Is there a complete gap above band 2 of a centred rectangular lattice with plane group c2mm?

An atom in the infinite continuum has H = −∇² + V with

V = −cos x cos y + cos 2y + 0.8 cos 2x.

The coordinates are the phases bᵢ·r of the conventional cell's reciprocal basis, so ∇² = ∂x² + 0.5∂y², with energies in units of ħ²b₁²/2m. Reciprocal vectors G = (h, j) have integer entries with h + j even, and |G|² = h² + 0.5j². Bound Δ = min E₃(k) − max E₂(k), over the whole Brillouin zone of the primitive cell.

Bounds are rounded outwards (lower ones down, upper ones up), and squared distances are rounded up. Percentages and bounds on Δ come from the printed numbers, unless marked “before rounding” or “by slope”.

Term by term V ≥ −(1×1 + 1×1 + 0.8×1) = −2.8, and subdividing the cell proves V ≥ v = −1.81. Treated as separate oscillators (uncertified), the wells give Δ ≈ 1.8.

well at (in units of π) | per primitive cell | V | curvatures κ | quanta √(2κ) | lowest level
(1/2, 1/2) | 2 | −1.80 | 1.67, 3.53 | 1.83, 2.66 | 0.45

Symmetry and time reversal leave 1/4 of the zone, a quadrilateral with corners Γ = (0, 0), (0, 1), (3/4, 0) and (1/4, 1), where |k|² ≤ 9/16. Plane waves up to a cutoff give upper bounds. On the rest H(k) ≥ d(G) = (|G| − |k|max)² − 1.81. If every d exceeds 1.4, subtracting Σ V|G⟩⟨G|V/(d − 1.4) over them (Schur) gives a lower matrix, whose levels below 1.4 are lower bounds at every k. Where a coarse search puts the edges, the two matrices give:

G² up to | waves | least d | E₂ at Γ | E₃ at (0, 1)
4 | 9 | (√5.5 − 0.750)² − 1.81 ≈ 0.7 | ≤ 0.6001, no lower bound | ≤ 0.6273, no lower bound
9.5 | 23 | (√12 − 0.750)² − 1.81 ≈ 5.6 | [0.5161, 0.5185] | [0.5828, 0.5841]
22 | 51 | (√24 − 0.750)² − 1.81 ≈ 15.4 | [0.517531, 0.517555] | [0.583403, 0.583414]
44 | 99 | (√48 − 0.750)² − 1.81 ≈ 36.4 | [0.5175400, 0.5175401] | [0.5834073, 0.5834074]

With 99 waves, the symmetry points and corners show that Δ ≤ 0.5835 − 0.5175 = 0.066:

k | levels for V = 0 | lower bands, roughly | E₂ | E₃
Γ | 0, 3/2 (×4) | −0.351 | [0.5175, 0.5176] | [1.1903, 1.1904]
(1/2, 1/2) | 3/8 (×2), 11/8 (×2) | −0.087 | [−0.0002, −0.0001] | [1.2249, 1.2250]
(0, 1) | 1/2 (×2), 1 (×2) | −0.157 | [0.3389, 0.3390] | [0.5834, 0.5835]
(3/4, 0) | 9/16 (×3) | −0.099 | [0.1246, 0.1247] | [0.7475, 0.7476]

In between, use that H(k) − |k|² is affine in k. Cut the domain into six cells and freeze the two lowest states of each centre. Their top Ritz value is at least E₂ and convex in k, so the corners prove E₂ ≤ 0.7369:

corners | top Ritz value there
Γ, (0, 1), (1/8, 1/2) | 0.6868, 0.4132, 0.3803
Γ, (3/8, 0), (1/2, 1/2) | 0.7172, 0.2242, 0.0805
Γ, (1/2, 1/2), (1/8, 1/2) | 0.7369, 0.0620, 0.3758
(1/8, 1/2), (0, 1), (1/4, 1) | 0.3783, 0.4058, 0.1579
(1/8, 1/2), (1/2, 1/2), (1/4, 1) | 0.3896, 0.0388, 0.1486
(3/8, 0), (3/4, 0), (1/2, 1/2) | 0.2262, 0.1485, 0.0760

For E₃, cut the domain afresh, and in each cell add to the lower matrix a large multiple of the projector on the centre's two lowest states. That has rank two, so the least eigenvalue μ is still at most E₃. For any point c, μ − |k − c|² is concave in k, so its least value at the corners bounds the whole cell. With rounded entries this gives E₃ ≥ 0.5340:

corners | μ there | c | squared distance to c | least difference
Γ, (0, 1/2), (1/8, 1/2) | 1.1769, 0.8591, 0.9050 | (0, 1/2) | 0.1250, 0, 0.0157 | 0.8591
Γ, (1/2, 1/2), (1/4, 1) | 1.0047, 1.2248, 0.6090 | (0.21, 0.85) | 0.4054, 0.1454, 0.0129 | 0.5961
Γ, (3/4, 0), (1/2, 1/2) | 0.9894, 0.7235, 1.1626 | (0.55, 0) | 0.3025, 0.0400, 0.1275 | 0.6835
(0, 1/2), (0, 1), (1/16, 3/4) | 0.8423, 0.5340, 0.6797 | (0, 1) | 0.1250, 0, 0.0352 | 0.5340
(0, 1/2), (1/16, 3/4), (1/8, 1/2) | 0.8501, 0.6744, 0.9212 | (1/16, 3/4) | 0.0352, 0, 0.0352 | 0.6744
(1/8, 1/2), (0, 1), (1/4, 1) | 0.8731, 0.5345, 0.7166 | (0, 1) | 0.1407, 0, 0.0625 | 0.5345

Conversely, E₂ ≥ 0.51754003 at Γ and E₃ ≤ 0.58340739 at (0, 1), so Δ ≤ 0.06586736. The slack is the distance to that, as a share of its size. Now bisect the worst cell repeatedly, each half keeping its parent's bound if that is better. Here the corner values and distances aren't rounded. For comparison, the last column uses only that √(E + 1.81) has slope at most 1 in k, with at least as many cells.

cells | max E₂ ≤ | min E₃ ≥ | Δ ≥ | slack | time | Δ ≥, by slope
2 + 2 | 0.7997 | 0.4261 | −0.3736 | 667% | 17 ms | −2.5224
6 + 6 | 0.7369 | 0.5340 | −0.2029 | 408% | 65 ms | −1.6904
24 + 24 | 0.5252 | 0.5815 | 0.0563 | 15% | 0.3 s | −0.4830
100 + 100 | 0.51754005 | 0.58340738 | 0.06586733 | 4.6×10⁻⁵% | 1.1 s | −0.0749

So 0.06586733 ≤ Δ ≤ 0.06586736, and the gap is complete. Before rounding, the cutoff's uncertainty in the two levels behind the upper bound makes up 70% of this interval. Discarding the cells whose bounds rule them out puts the maximum within 0.000092 of Γ and the minimum within 0.000046 of (0, 1), up to symmetry, so the gap is indirect. The oscillator estimate is about 27 times the gap.

The same proof at other depths gives:

V scaled by | max E₂ | min E₃ | Δ
0.25 | [1.2692, 1.2693] | [0.6934, 0.6935] | [−0.5759, −0.5757]
0.5 | [1.0277, 1.0278] | [0.7238, 0.7239] | [−0.3040, −0.3038]
0.75 | [0.7768, 0.7769] | [0.6105, 0.6106] | [−0.1664, −0.1662]
1 | [0.51754003, 0.51754005] | [0.58340738, 0.58340739] | [0.06586733, 0.06586736]

The gap opens between 0.75 and 1 times this depth.